The mean repulsion in the lowest ⁴Pᵉ level of Fe²³⁺, from bounds on energies

Fe²³⁺ has three electrons around a clamped point nucleus of charge Z = 26. In the continuum, H = Σᵢ(pᵢ²/2 − 26/rᵢ) + Σᵢ<ⱼ 1/rᵢⱼ hartree. The sector ⁴Pᵉ has spin 3/2, L = 1 and even parity, with multiplets at E₁ ≤ E₂ ≤ …. Enclose the mean of A = Σᵢ<ⱼ 1/rᵢⱼ in the exact state at E₁.

Bounds are rounded outwards (lower ones down, upper ones up), with the last percentage rounded down. Widths and that percentage come from the printed numbers.

Let E(s) be the lowest ⁴Pᵉ level of H + sA. Using the exact state as a trial function for it gives E(s) ≤ E₁ + s⟨A⟩. So an upper bound on E₁ and a lower bound on E(s) confine ⟨A⟩, from below if s > 0 and from above if s < 0. With 300 Gaussians exp(−Σ aᵢⱼ rᵢ·rⱼ) times one component of u × v, with u and v linear in the rᵢ, projected on ⁴Pᵉ, E₁ ≤ −491.310849. That state has ⟨A⟩ = 15.372, which isn't a bound. A separate calculation gives E₁ ≥ −491.312 and E₂ ≥ −449.205.

The free step is s = −1, where the sector begins with 1s2p² at −507. It gives ⟨A⟩ ≤ 15.690. For comparison, unscreened orbitals (1s2p²) have, in Slater integrals, 2F⁰(1s,2p) − 2G¹(1s,2p)/3 + F⁰(2p,2p) − F²(2p,2p)/5 = (118/243 − 224/6561 + 93/512 − 9/512)Z ≈ 0.6155Z = 16.003.

Smaller steps need Temple's inequality, and so a lower bound ρ on the second level of H + sA. For s > 0, A ≥ 0 lets ρ stay at −449.205. For s < 0, H + sA = (1 − |s|)H + |s|(H − A), so ρ = −449.205(1 − |s|) − 507|s| will do. We reoptimize the Gaussians for each s, and use the form of the inequality that weights the residual by inverse kinetic energy, in ball arithmetic. The sixth column is the width of E(s)'s enclosure divided by the size of s.
s | ρ | E(s) ≤ | E(s) ≥ | ⟨A⟩ | width per step | seconds
−0.3 | −466.544 | −495.951161 | −495.951632 | ≤ 15.4693 | 0.0016 | 22
−0.1 | −454.985 | −492.851241 | −492.851599 | ≤ 15.4075 | 0.0036 | 23
−0.03 | −450.939 | −491.772295 | −491.772636 | ≤ 15.3929 | 0.011 | 21
−0.01 | −449.783 | −491.464600 | −491.464935 | ≤ 15.4086 | 0.034 | 19
0.01 | −449.205 | −491.157161 | −491.157493 | ≥ 15.3356 | 0.033 | 22
0.03 | −449.205 | −490.849979 | −490.850317 | ≥ 15.3510 | 0.011 | 21
0.1 | −449.205 | −489.776859 | −489.777214 | ≥ 15.3363 | 0.0036 | 22
0.3 | −449.205 | −486.728163 | −486.728585 | ≥ 15.2742 | 0.0014 | 22

The best steps are 0.03 and −0.03, so 15.3510 ≤ ⟨A⟩ ≤ 15.3929, a width of 0.27% of 15.372. At s = 0 the same inequality gives E₁ ≥ −491.311181, a width of only 3.3×10⁻⁴. The upper bounds at s = 0 and ±0.3 bend as −0.32s², so a step costs about 0.32|s| + 3.3×10⁻⁴/|s|. That is least at |s| = 0.032, where the two sides add up to 0.041, against the actual 0.042.

With −491.311181 ≤ E₁ ≤ −491.310849, the virial theorem 2E₁ = ⟨A⟩ − 26⟨Σ1/rᵢ⟩ puts ⟨Σ1/rᵢ⟩ in [38.3835, 38.3853], against 39.00 without repulsion. By Jensen's inequality the mean distance between two electrons is at least 3/15.3929 ≥ 0.194, and the trial state's is 0.241. The unscreened 16.003 is at least 3.9% too high.